A four-state model of the dipole moment μ_z of 1H-azepine, bounded by hand

1H-Azepine, C₆H₇N, is the planar ring NH–CH–CH–CH–CH–CH–CH, numbered 1 to 7 in that order. The ring atoms lie on a circle in the yz plane, with z pointing from its centre to N1 and numbers increasing from +z towards +y, and outside bonds are radial. Its bonds, and their symmetric copies, are N1–C2 = 1.39, C2–C3 = 1.35, C3–C4 = 1.48, C4–C5 = 1.35, N–H = 1.01 and C–H = 1.09 Å. Take the Coulomb Hamiltonian Ĥ of 8 π electrons (42 more are frozen) in 7 orbitals: π₁² π₂² π₃² π₄² of Hartree–Fock (RHF) in cc-pVDZ, and the 3 virtual π combinations closest to the STO-3G space. A is the dipole moment μ_z, Σqz over all charges q, about the centre of nuclear charge (in D).

Keep only the RHF determinant Φ and the normalized parts π₃ π₄ → π₅ π₆ of ĤΦ, π₃ → π₅ of AΦ and π₂ π₄ → π₅ π₇ of ĤΦ. In that order, rounding defines a finite model. With rows separated by semicolons, the energy above Φ's, in 0.01 Eh, is
H = [0, 9, 0, 9; 9, 84, 0, −4; 0, 0, 40, −4; 9, −4, −4, 91],
and A = 2.196 + 0.1B, with
B = [0, 0, 48, 0; 0, −7, 41, 0; 48, 41, 21, 0; 0, 0, 0, 10].
Enclose ⟨B⟩ in the lowest eigenvector ψ of H, whose eigenvalue is E₀. Bounds are rounded outwards.

The bounds on s² and 2sΔ, and the second proof's energy U, are rounded up before they are used. Widths and the percentage come from the printed numbers.

Without its first row and column, H has Gershgorin discs that start at 84 − 4 = 80, 40 − 4 = 36 and 91 − 4 − 4 = 83. By interlacing, its second eigenvalue is at least β = 36. The discs of B give −68 ≤ B ≤ 110. A trial vector with mean energy U and variance σ² is within an angle of ψ whose sine s obeys s² ≤ σ²/(σ² + (β − U)²). If B has mean b and variance Δ² in it, splitting ψ along and across it gives b − 2sΔ − s²(b + 68) ≤ ⟨B⟩ ≤ b + 2sΔ + s²(110 − b).

Φ itself has U = b = 0, σ² = 9² + 9² = 162 and Δ² = 48² = 2304. So s² ≤ 162/(162 + 36²) ≈ 0.112, 2sΔ ≤ 32.2, and ⟨B⟩ lies in [−40, 45].

First-order perturbation theory gives (1, −9/84, 0/40, −9/91), and 20 times that rounds to v = (20, −2, 0, −2). Then v·v = 408, Hv = (−36, 20, 8, 6) and Bv = (0, 14, 878, −20), so U = −772/408 ≈ −1.892157, σ² = 1796/408 − U² ≈ 0.82170, b = 12/408 ≈ 0.029 and Δ² = 771480/408 − b² ≈ 1891. So s² ≤ 0.82170/(0.82170 + 37.892²) ≈ 0.000572, 2sΔ ≤ 2.08, and ⟨B⟩ lies in [−2.1, 2.2].

Correcting each entry but the first by its residual over H_ii − U gives (20, −2 − 16.2/85.9, −8/41.9, −2 − 2.2/92.9), and 5 times that rounds to v = (100, −11, −1, −10). Then v·v = 10222, Hv = (−189, 16, 0, 38) and Bv = (−48, 36, 4328, −100), so U = −19456/10222 ≈ −1.9033457, σ² = 37421/10222 − U² ≈ 0.038105, b = −8524/10222 ≈ −0.834 and Δ² = 18745184/10222 − b² ≈ 1833. So s² ≤ 0.038105/(0.038105 + 37.903²) ≈ 2.66×10⁻⁵, 2sΔ ≤ 0.442, and ⟨B⟩ lies in [−1.28, −0.38].

A second proof needs no gap. If H + λB − L is positive, its mean in ψ gives λ⟨B⟩ ≥ L − E₀ ≥ L − U, with U = −1.90334 from the last v. Each L is just under the lowest eigenvalue of H + λB, found numerically, at the best of 12 round λ of each sign. For λ = 0.002 and L = −1.90554 that matrix is [1.90554, 9, 0.096, 9; 9, 85.89154, 0.082, −4; 0.096, 0.082, 41.94754, −4; 9, −4, −4, 92.92554]. Eliminating from the last row up, exactly but shown rounded, leaves [1.033874, 9.387407, 0.483407; 9.387407, 85.719359, −0.090181; 0.483407, −0.090181, 41.775359], then [1.028281, 9.38845; 9.38845, 85.719164], and finally 1.028281 − 9.38845²/85.719164 ≈ 4×10⁻⁶. All pivots are positive, so ⟨B⟩ ≥ (−1.90554 + 1.90334)/0.002 = −1.1.

For λ = −0.002 and L = −1.90232 that matrix is [1.90232, 9, −0.096, 9; 9, 85.91632, −0.082, −4; −0.096, −0.082, 41.86032, −4; 9, −4, −4, 92.88232]. Eliminating from the last row up, exactly but shown rounded, leaves [1.030249, 9.387587, 0.291587; 9.387587, 85.744059, −0.254261; 0.291587, −0.254261, 41.688059], then [1.028209, 9.389366; 9.389366, 85.742508], and finally 1.028209 − 9.389366²/85.742508 ≈ 1×10⁻⁵. All pivots are positive, so ⟨B⟩ ≤ (−1.90232 + 1.90334)/(−0.002) = −0.51.

The second proof's interval is 1.5 times narrower than the first proof's best. Together they put ⟨B⟩ in [−1.1, −0.51], and this model's ⟨A⟩ in [2.086, 2.145] D. Diagonalization (uncertified) gives E₀ = −1.90375, a second eigenvalue of 39.7 against β = 36, and ⟨B⟩ = −0.807, of whose size the width is 73%. With all ¹A₁ states of these orbitals, ⟨A⟩ would be 1.81; the bounds cover neither the truncation nor the rounding.